Casimir inequalities for a spin-1 Heisenberg strip with three sites, two triangles and one square per cell

Each cell n ∈ ℤ has spins aₙ, bₙ and cₙ of length 1 (ħ = 1), and

H = Σₙ [aₙ·cₙ + aₙ·aₙ₊₁ + aₙ·bₙ₊₁ + bₙ·aₙ₊₁ + bₙ·cₙ₊₁ + cₙ·bₙ₊₁].

Bound the ground-state energy per cell, e, in exact rationals by adding angular momenta.

Bounds are rounded outwards (lower ones down, upper ones up), but a fraction's decimal after ≈ is rounded to the nearest. The gap and percentages come from the printed bounds, and the one after “at most” is rounded up.

Averaged over n, let x = ⟨aₙ·cₙ⟩, y = ⟨aₙ·aₙ₊₁⟩, z = ⟨aₙ·bₙ₊₁ + bₙ·aₙ₊₁⟩/2 and u = ⟨bₙ·cₙ₊₁ + cₙ·bₙ₊₁⟩/2, so that e = x + y + 2z + 2u. A block here is two groups of spins, with one coupling inside each and one between them. The pairs in a group of total length A add up to [A(A + 1) − Σs(s + 1)]/2, and groups of lengths A ≥ B have a scalar product in [−B(A + 1), AB]. A block's lowest level, averaged over its images under the lattice's symmetries, is a linear inequality on the means, and a linear program combines these.

Single bonds give x ≥ −2, y ≥ −2, z ≥ −2 and u ≥ −2, so e ≥ −2 − 2 − 4 − 4 = −12.

Blocks of three spins:
- With a₁ + c₁ of length 0, 1 or 2, 2 b₂·(a₁ + c₁) + a₁·c₁ is at least 0 − 2 = −2, −4 − 1 = −5 or −6 + 1 = −5, so x + 2z + 2u ≥ −5 (the last optimum had −10).
- a₂·(a₁ + a₃) ≥ −1×(2 + 1), so y ≥ −3/2 (was −2).
Then e = (x + 2z + 2u) + y ≥ −5 − 3/2 = −13/2 = −6.5. An optimal point is x = −1, y = −3/2, z = −1, u = −1.

Blocks of four spins:
- With a₂ + c₂ of length 0, 1 or 2, 2 (b₁ + b₃)·(a₂ + c₂) + 3 a₂·c₂ is at least 0 − 6 = −6, −6 − 3 = −9 or −12 + 3 = −9, so 3x + 4z + 4u ≥ −9 (was −11).
- a₂·(a₁ + b₁ + a₃) ≥ −1×(3 + 1), so 2y + z ≥ −4.
- b₂·(c₁ + a₃ + c₃) ≥ −1×(3 + 1), so z + 2u ≥ −4.
Then e = (1/3)(3x + 4z + 4u) + (1/3)y + (1/3)(2y + z) + (1/3)(z + 2u) ≥ −3 − 1/2 − 4/3 − 4/3 = −37/6 ≈ −6.1667. An optimal point is x = 1/3, y = −3/2, z = −1, u = −3/2. Such blocks of five or six gain nothing in x, y, z and u alone.

Bring in the uncoupled p = ⟨bₙ·bₙ₊₂⟩, which must cancel in the end:
- With b₁ + a₂ + b₃ of length 0, 1, 2 or 3, 2 c₂·(b₁ + a₂ + b₃) + b₁·a₂ + b₁·b₃ + a₂·b₃ is at least 0 − 3 = −3, −4 − 2 = −6, −6 + 0 = −6 or −8 + 3 = −5, so 2x + 2z + 4u + p ≥ −6.
- a₂·(a₁ + b₁ + a₃ + b₃) ≥ −1×(4 + 1), so y + z ≥ −5/2.
- b₁·b₃ ≤ 1×1, so p ≤ 1.
Then e = (1/2)(2x + 2z + 4u + p) + (y + z) − (1/2)p ≥ −3 − 5/2 − 1/2 = −6. An optimal point is x = 0, y = −3/2, z = −1, u = −5/4, p = 1.

Bring in the uncoupled q = ⟨aₙ·cₙ₊₂ + cₙ·aₙ₊₂⟩/2, r = ⟨aₙ·aₙ₊₂⟩ and t = ⟨cₙ·cₙ₊₂⟩, which must cancel in the end:
- With a₁ + c₁ + a₃ + c₃ of length 0, 1, 2, 3 or 4, 3 b₂·(a₁ + c₁ + a₃ + c₃) + a₁·c₁ + a₁·a₃ + a₁·c₃ + c₁·a₃ + c₁·c₃ + a₃·c₃ is at least −4, −9, −10, −10 or −9, so 2x + 6z + 6u + 2q + r + t ≥ −10.
- With a₁ + c₁ + a₃ + c₃ of length 0, 1, 2, 3 or 4, 4 b₂·(a₁ + c₁ + a₃ + c₃) + a₁·c₁ + a₁·a₃ + a₁·c₃ + c₁·a₃ + c₁·c₃ + a₃·c₃ is at least −4, −11, −13, −14 or −14, so 2x + 8z + 8u + 2q + r + t ≥ −14.
- With a₁ + c₁ and a₃ + c₃ of lengths (0, 0), (0, 1), (0, 2), (1, 0), (1, 1), (1, 2), (2, 0), (2, 1) or (2, 2), −3 (a₁ + c₁)·(a₃ + c₃) + a₁·c₁ + 3 a₃·c₃ is at least −8, −5, 1, −7, −7, −4, −5, −8 or −8, so 4x − 6q − 3r − 3t ≥ −8.
Then e = (1/5)(2x + 6z + 6u + 2q + r + t) + (1/10)(2x + 8z + 8u + 2q + r + t) + (1/10)(4x − 6q − 3r − 3t) + y ≥ −2 − 7/5 − 4/5 − 3/2 = −57/10 = −5.7. An optimal point is x = −1/5, y = −3/2, z = −9/10, u = −11/10, p = 3/5, q = 2/5, r = 1, t = 3/5.

All two-group blocks of up to six among nine consecutive spins (ordered a₁, b₁, c₁, a₂, …), with 18 unknowns, give e ≥ −353/64 ≈ −5.5156 from 9 inequalities, a separate certificate that is not printed. The uncoupled p, q, r and t were picked with hindsight, by trying subsets of the means in this program's certificate.

From above, take products of blocks in which two groups at full length are coupled to their least total spin. The projection theorem gives the moments, and a bond between blocks has their product. Periods of 1, 2 and 3 cells were searched.
- Single spins, repeated every two cells: point a₁, b₁, c₁ up and a₂, b₂, c₂ down. Then x = 1, y = −1, z = −1 and u = −1, so e ≤ −4.
- Pairs: nothing lower was found.
- Up to four spins: nothing lower was found.

Numerically, weighted clusters of 8 spins certify e ≥ −5.857 (0.2 s for the best cluster tried), and a matrix-product state of bond dimension 32 certifies e ≤ −5.042 (2 s). The gap between the rational bounds −353/64 (from all two-group blocks) and −4 is 1.52, about 30% of |e| ≈ 5.042. By the numerical bounds, the rational lower bound's own error is at most 32% of that gap.

The matrix-product state has x = 0.823, y = −1.245, z = −1.048, u = −1.262, p = 0.852, q = 0.768, r = 0.844 and t = 0.895 (uncertified). Its excess over −57/10, which includes its own error, is the sum of each inequality's slack times its multiplier:

inequality | slack | multiplier | product
2x + 6z + 6u + 2q + r + t ≥ −10 | 1.061 | 1/5 | 0.212
2x + 8z + 8u + 2q + r + t ≥ −14 | 0.441 | 1/10 | 0.044
4x − 6q − 3r − 3t ≥ −8 | 1.467 | 1/10 | 0.147
y ≥ −3/2 | 0.255 | 1 | 0.255

These products, from the rounded means, add up to 0.658.

With coupling J on the u bonds, e = x + y + 2z + 2Ju. Keep to coupled pairs. Other blocks then matter too:
- With c₁ + b₂ of length 0, 1 or 2, 2 a₁·(c₁ + b₂) + c₁·b₂ is at least 0 − 2 = −2, −4 − 1 = −5 or −6 + 1 = −5, so 2x + 2z + u ≥ −5.
- a₂·(b₁ + c₂ + a₃ + b₃) ≥ −1×(4 + 1), so x + y + 2z ≥ −5.
- With a₂ + c₂ of length 0, 1 or 2, (b₁ + b₃)·(a₂ + c₂) + 3 a₂·c₂ is at least 0 − 6 = −6, −3 − 3 = −6 or −6 + 3 = −3, so 3x + 2z + 2u ≥ −6.
- c₂·(b₁ + b₃) ≥ −1×(2 + 1), so u ≥ −3/2.

J | optimal x, y, z, u | e ≥
0 to 1/2 | −1, −1, −3/2, 0 | −5
1/2 to 2/3 | −1, −3/2, −1, −1/2 | −9/2 − J
2/3 to 4 | 1/3, −3/2, −1, −3/2 | −19/6 − 3J